5 particles with the Riesz repulsion 1/r⁹ in a periodic 3D cell

5 identical classical particles lie in a periodic cell of volume 5, which is a 1 : 1 : √2 box. They and their images interact by v(r) = 1/r⁹. Enclose e₀, the least value of the energy per particle e.

Bounds, including those on the frustration, are rounded outwards (lower ones down, upper ones up). Gaps come from the printed bounds.

The edges are 1.523, 1.523, 2.154, and the wave exp(2πik·x) with indices (n₁ n₂ n₃) has k² = q/4.642, where q = 2n₁² + 2n₂² + n₃². Take Ewald's split v = s + w with s = ∫ exp(−τr²) τ^(7/2) dτ/Γ(9/2) over τ > π, and let a hat denote the Fourier transform. Then e = b + ½ Σ s(r) + ½ Σ m ŵ(k). The first sum is over a particle's partners and images, averaged over particles, and the second over k ≠ 0, with m = |Σ exp(2πik·x)|²/25. The constant is b = [ŵ(0) − w(0)]/2 = 0.825. Both sums are nonnegative, so e₀ ≥ 0.82.

A Bravais lattice fits if its reciprocal basis has integer indices with determinant ±5. The best found are:
basis | q | first three r (partners) | ½ Σ s | ½ Σ m ŵ | e, at most
(1 −1 0) (1 0 2) (1 1 −1) | 4, 6, 5 | 0.963 (4), 1.18 (4), 1.363 (4) | 2.36 | 0.31 | 3.50
(1 0 1) (1 −1 −1) (1 1 −2) | 3, 5, 8 | 0.806 (2), 1.055 (2), 1.099 (2) | 6.99 | 0.48 | 8.30
(1 0 0) (0 1 2) (0 2 −1) | 2, 6, 9 | 0.746 (2), 0.914 (2), 1.011 (2) | 15.59 | 0.88 | 17.3
(0 0 1) (1 2 0) (2 −1 0) | 1, 10, 10 | 0.681 (4), 0.963 (4), 1.363 (4) | 63.3 | 2.1 | 66.3
The best of 304 numerical descents is lower by 0.12. Its fractional coordinates are about (0 0 0), (0.35 0.05 0.39), (0.47 0.33 0.8), (0.67 0.53 0.2), (0.95 0.65 0.61). A particle's nearest partners average 3.2 at 0.97–0.98, 0.8 at 1.00, 0.8 at 1.02, 0.8 at 1.05, 0.8 at 1.19 and 0.8 at 1.31, and its verified energy gives e₀ ≤ 3.38.

Following Delsarte and Yudin, move a function g(x) = Σ g_k cos(2πk·x)/5 from the first sum to the second. Both stay nonnegative if g lies below s summed over images and g_k ≥ −ŵ(k), and the bound rises by [g₀ − g(0)]/2. Linear programs find g, and Taylor bounds on boxes prove the inequality. Gaps are relative to the 2.56 between b and the upper bound. Unused waves have g_k = 0, so their ½ Σ m ŵ is dropped, which is listed for the best trial on the same scale. The relaxed (dual) optimum can give an unused wave an impossible m ≤ −0.002, and the first with k² < 5.5 is named.
q up to | waves | lower bound | gap | dropped | violated | seconds
1 | 2 | 1.23 | 84% | 12% | m(1 0 0) = −0.60 | 0.2
3 | 14 | 2.17 | 47% | 10% | m(1 1 0) = −0.050 | 0.3
5 | 28 | 2.35 | 40% | 2.9% | m(1 1 3) = −0.56 | 0.3
11 | 90 | 2.42 | 38% | under 0.1% | m(1 1 3) = −0.55 | 0.2
17 | 144 | 2.56 | 32% | under 0.1% | m(3 0 1) = −0.024 | 0.4
22 | 228 | 2.56 | 32% | under 0.1% | – | 0.3
So 2.56 ≤ e₀ ≤ 3.38.

Some waves of the best certificate, with m averaged over those related by symmetry (uncertified; 0 means zero within the solvers' tolerance):
indices | number | q | k | ŵ | ŵ + g_k | m, relaxed | m, trial
(0 0 1) | 2 | 1 | 0.464 | 1.94 | 7.32 | 0 | 1×10⁻⁵
(1 0 0) | 4 | 2 | 0.656 | 0.819 | 3.26 | 0 | 0.0014
(1 0 1) | 8 | 3 | 0.804 | 0.358 | 1.01 | 0 | 0.030
(0 0 2) | 2 | 4 | 0.928 | 0.160 | 0 | 0.22 | 0.0021
(1 1 0) | 4 | 4 | 0.928 | 0.160 | 0.15 | 0 | 0.30
(1 1 1) | 8 | 5 | 1.038 | 0.0729 | 0 | 0.60 | 0.34
(1 0 2) | 8 | 6 | 1.137 | 0.0336 | 0 | 0.19 | 0.47
(1 1 2) | 8 | 8 | 1.313 | 0.00731 | 0 | 0.41 | 0.016
(2 0 0) | 4 | 8 | 1.313 | 0.00731 | 0 | 0.80 | 0.18
(1 0 3) | 8 | 11 | 1.539 | 0.000779 | 0.083 | 0 | 0.46
Over all waves, and from unrounded values, the trial's ½ Σ (ŵ + g_k) m is 49% of the gap, with 19% from (1 0 3), and its pairs' s − g is the rest.

The infinite fcc crystal has e = 2.21. This cell provably frustrates it, by between 0.35 and 1.2 per particle.